A one-dimensional cluster A₂BC with contact forces

The real line holds two bosons A of mass 9, one particle B of mass 2 and one particle C of mass 2. H = Σpᵢ²/2mᵢ + Σgᵢⱼδ(xᵢ − xⱼ) over six pairs (ħ = 1), where g(AA) = −1, g(AB) = −2, g(AC) = −1 and g(BC) = −1. Is A₂BC stable, and where is the bottom E of its spectrum?

Decimal bounds, including those on the margin of stability, are rounded outwards (lower ones down, upper ones up). Percentages come from the printed bounds.

A pair of reduced mass μ has the cusp exp(−κ|x|), with κ = −μg: κ(AA) = 1 × 9/2 = 9/2, κ(AB) = 2 × 18/11 = 36/11, κ(AC) = 1 × 18/11 = 18/11 and κ(BC) = 1 × 1 = 1. So A₂ is bound at −½ × 9/2 × 1 = −9/4, AB is bound at −½ × 36/11 × 2 = −36/11, AC is bound at −½ × 18/11 × 1 = −9/11 and BC is bound at −½ × 1 × 1 = −1/2.

Hall–Post: the internal kinetic energy is the sum of the pairs' relative ones with weights (mᵢ + mⱼ)/22, and each weight divides that pair's energy. That gives E ≥ −(9/4)/(9/11) − 2 × (36/11)/(1/2) − 2 × (9/11)/(1/2) − (1/2)/(2/11) = −481/22 ≥ −21.8637.

Barta: E is at least the least Hψ/ψ of any positive ψ. The product ψ of the six cusps cancels every δ, and decays in each gap at the rate a = Σκ of the pairs spanning it. With vᵢ = −∂ᵢ ln ψ/mᵢ, the six orderings up to reflection have
ordering | a | v | Hψ/ψ = −Σ½mv² | probability, rounded to sum to 1
AABC | 207/22, 108/11, 47/11 | −23/22, −1/22, 61/22, 47/22 | −4761/968 − 9/968 − 3721/484 − 2209/484 = −8315/484 | 0.2151
AACB | 207/22, 108/11, 83/11 | −23/22, −1/22, 25/22, 83/22 | −4761/968 − 9/968 − 625/484 − 6889/484 = −9899/484 | 0.1218
ABAC | 207/22, 229/22, 47/11 | −23/22, −1/2, 15/22, 47/22 | −4761/968 − 1/4 − 2025/968 − 2209/484 = −5723/484 | 0.2029
ABCA | 207/22, 229/22, 207/22 | −23/22, −1/2, 1/2, 23/22 | −4761/968 − 1/4 − 1/4 − 4761/968 = −5003/484 | 0.0922
ACAB | 207/22, 229/22, 83/11 | −23/22, −1/2, 7/22, 83/22 | −4761/968 − 1/4 − 441/968 − 6889/484 = −9611/484 | 0.1149
BAAC | 83/11, 229/22, 47/11 | −83/22, −7/22, 15/22, 47/22 | −6889/484 − 441/968 − 2025/968 − 2209/484 = −10331/484 | 0.2531
The least value, in BAAC, proves E ≥ −10331/484 ≥ −21.3451. The probabilities go as 1/Πa, and averaging with their unrounded values gives E ≤ −17.2228.

The v need not be a gradient. Squaring ∂ᵢ + mᵢvᵢ proves E ≥ −max Σ½mv² whenever the separation speeds of two neighbours, before and after their exchange, add up to at least −2g: 2 for AA, 4 for AB, 2 for AC and 2 for BC. The optimum rounds to this, with v reversed and negated in mirror images.
ordering | v | Σ½mv²
AABC | −1.06, −0.06, 2.67, 2.33 | 17.6302
AACB | −1.01, −0.01, 1.1, 3.44 | 17.6345
ABAC | −1.36, −0.35, 0.92, 2.3 | 17.5445
ABCA | −1.42, −0.29, 0.71, 1.33 | 17.62205
ACAB | −1.1, −0.44, 0.45, 3.32 | 17.57225
BAAC | −3.34, −0.35, 0.65, 1.99 | 17.5682
In BAAC, for instance, BA has 2.99 + 1.01 = 4 with ABAC, AA has 2 × 1 = 2 and AC has 1.34 + 0.66 = 2 with BACA. Hence E ≥ −17.6345.

For an upper bound, let the rate in a gap depend freely on the two groups that it separates: a = 10.2 for A–ABC, 6.9 for B–A₂C, 4.3 for C–A₂B, 9.6 for A₂–BC and 11 for AB–AC.
ordering | probability, rounded to sum to 1 | v | Σ½mv² | contacts Σga
AABC | 0.2129 | −17/15, 1/15, 2.65, 2.15 | 17.45 | −10.2 − 19.2 − 4.3 = −33.7
AACB | 0.1326 | −17/15, 1/15, 1.35, 3.45 | 19.53 | −10.2 − 9.6 − 6.9 = −26.7
ABAC | 0.1858 | −17/15, −0.4, 67/90, 2.15 | 13.06 | −20.4 − 22 − 4.3 = −46.7
ABCA | 0.0783 | −17/15, −0.4, 0.4, 17/15 | 11.88 | −20.4 − 11 − 10.2 = −41.6
ACAB | 0.1158 | −17/15, −0.4, 41/90, 3.45 | 18.78 | −10.2 − 11 − 13.8 = −35
BAAC | 0.2746 | −3.45, −41/90, 67/90, 2.15 | 19.95 | −13.8 − 11 − 4.3 = −29.1
The unrounded entries give E ≤ −17.3797, and sums of 3, 8 and 24 such functions, with identical particles told apart and then symmetrized, give −17.3990, −17.4350 and −17.4448 (1.3 s).

Against E ≤ −17.4448, relative gaps are 25% for Hall–Post, 22% for Barta and 0.84% for the unrounded v, whose bound is −17.5907 (20 ms). Uncertified, the optimum's multipliers (and the trial state) give probability 0.299 (0.282) to BAAC, 0.211 (0.212) to AABC and 0.163 (0.180) to ABAC, the trial state's three likeliest orderings, while ⟨δ⟩ is 6.24 (6.44) for AA, 4.91 (4.80) for AB, 3.24 (3.27) for AC and 2.81 (2.74) for BC.

The same bound on the fragments gives thresholds of at least −12.2501 for C + A₂B, at least −5.6427 for A + ABC, at least −5.0170 for B + A₂C, −45/11 for AB + AC and −11/4 for A₂ + BC. So A₂BC is stable, by at least 5.1947, or about 30% of |E|.